Necessary and sufficient conditions for the well (e^(−r) − e^(−4r))/r to bind

In the continuum in three dimensions, H = −∇² − g v(r) (ħ = 1, mass ½), with v(r) = (e^(−r) − e^(−4r))/r. For angular momenta ℓ = 0, 1, 2, 4, 5, 7 and 15, bound the coupling at which the first bound state appears.

Bounds and their coefficients are rounded outwards (lower bounds down, sufficient couplings up). The table of lower bounds and the errors come from the printed numbers.

With t = ln r and λ = ℓ + ½, a sector binds exactly when some w(t), which stands for √r times the radial function, has ∫(w′² + λ²w²) dt < g∫q w² dt, where q = r²v. Hölder's inequality and the sharp Sobolev inequality on the line then require g^p I(p) ≥ C(2λ)^(2p−1), with I(p) = ∫q^p dt and C = p^p Γ(p)²/((p − 1)^(p−1) Γ(2p)) (Glaser–Martin–Grosse–Thirring). p = 1 is Bargmann's condition.

I(1) = ∫ e^(−r) − e^(−4r) dr = 3/4 = 0.75, so g ≥ 8λ/3
I(5/4) = ∫ r^(1/4) (e^(−r) − e^(−4r))^(5/4) dr ≈ 0.515189, so g ≥ 4.3831λ^(6/5)
I(3/2) = ∫ √r (e^(−r) − e^(−4r))^(3/2) dr ≈ 0.361697, so g ≥ 5.0305λ^(4/3)
I(2) = ∫ r(e^(−r) − e^(−4r))² dr = 297/1600 = 0.185625, so g ≥ 5.3602λ^(3/2)
I(3) = ∫ r²(e^(−r) − e^(−4r))³ dr = 415/7776 ≈ 0.0533693, so g ≥ 5.1287λ^(5/3)
I(4) = ∫ r³(e^(−r) − e^(−4r))⁴ dr = 22882011816483/1404415201280000 ≈ 0.0162929, so g ≥ 4.8027λ^(7/4)
I(6) = ∫ r⁵(e^(−r) − e^(−4r))⁶ dr = 78464166359381/47425234268160000 ≈ 0.00165448, so g ≥ 4.3383λ^(11/6)
p → ∞ is Hardy's bound. q peaks at r ≈ 1.12, where dq/dr = (1 − r)e^(−r) + (4r − 1)e^(−4r) vanishes, and q ≤ 0.35275 gives g ≥ 2.8348λ².

The resulting lower bounds on g are:
ℓ | p = 1 | 5/4 | 3/2 | 2 | 3 | 4 | 6 | ∞
0 | 1.33 | 1.907 | 1.9963 | 1.89 | 1.61 | 1.42 | 1.21 | 0.708
1 | 4.00 | 7.13 | 8.63 | 9.84 | 10.080 | 9.76 | 9.12 | 6.37
2 | 6.66 | 13.1 | 17.0 | 21.1 | 23.61 | 23.871 | 23.27 | 17.7
4 | 12.0 | 26.6 | 37.3 | 51.1 | 62.9 | 66.7 | 68.371 | 57.4
5 | 14.6 | 33.9 | 48.8 | 69.1 | 87.8 | 94.8 | 98.77 | 85.7
7 | 20.0 | 49.1 | 73.8 | 110 | 147 | 163 | 174.4 | 159
15 | 41.3 | 117 | 194 | 327 | 494 | 581 | 660 | 681

As v never rises, the s wave also needs √g ∫√v dr ≥ π/2 (Calogero–Cohn), and ∫√v dr ≈ 1.82435 gives g ≥ 0.74. Martin's s-wave condition is g² ∫v dr ∫r²v dr ≥ 1. Here ∫v dr ≈ 1.38629 and ∫r²v dr = 15/16 = 0.9375, so g ≥ 0.87.

Any trial w gives a sufficient coupling, the left side's integral over the right's. Calogero's has a kink at r = R, and the Sobolev optimizers are smooth.
ℓ = 0: √min(r/R, R/r) with R = 1 gives 1/0.42307, or 2.37. √sech(ln(r/0.99)) gives (3π/8)/0.587418, or 2.0056.
ℓ = 1: min(r/R, R/r)^(3/2) with R = 1.1 gives 3/0.20832, or 14.5. sech²(3 ln(r)/4) gives (24/5)/0.470790, or 10.196.
ℓ = 2: min(r/R, R/r)^(5/2) with R = 1.1 gives 5/0.13412, or 37.3. sech³(5 ln(r/1.1)/6) gives (64/7)/0.381795, or 23.948.
ℓ = 4: min(r/R, R/r)^(9/2) with R = 1.1 gives 9/0.077066, or 116.8. sech⁵(9 ln(r/1.1)/10) gives (1536/77)/0.291543, or 68.423.
ℓ = 5: min(r/R, R/r)^(11/2) with R = 1.1 gives 11/0.063396, or 173.6. sech⁵(11 ln(r/1.1)/10) gives (512/21)/0.245199, or 99.44.
ℓ = 7: min(r/R, R/r)^(15/2) with R = 1.1 gives 15/0.046731, or 321. sech⁸(15 ln(r/1.1)/16) gives (98304/2431)/0.227563, or 177.699.
ℓ = 15: min(r/R, R/r)^(31/2) with R = 1.1 gives 31/0.022719, or 1365. sech⁸(31 ln(r/1.1)/16) gives (1015808/12155)/0.114436, or 731.

A validated node count gives the true thresholds, and relative errors are measured from the middle of its interval. The table has them for the better upper bound and for the best finite p above. Its last columns share out the latter's loss, unless that is negligible, between the two inequalities, in the true state (uncertified).
ℓ | between | upper bound's error | p | its error | Hölder's share | Sobolev's
0 | 2.00402 and 2.00403 | 0.079% | 3/2 | 0.39% | 85% | 15%
1 | 10.1483 and 10.1484 | 0.47% | 3 | 0.67% | 64% | 36%
2 | 23.9099 and 23.9100 | 0.16% | 4 | 0.16% | 68% | 32%
4 | 68.4025 and 68.4026 | 0.030% | 6 | 0.046% | 70% | 30%
5 | 99.147 and 99.148 | 0.30% | 6 | 0.38% | 54% | 46%
7 | 177.6409 and 177.6410 | 0.033% | 6 | 1.8% | 52% | 48%
15 | 718.3 and 718.4 | 1.8% | 6 | 8.1% | 52% | 48%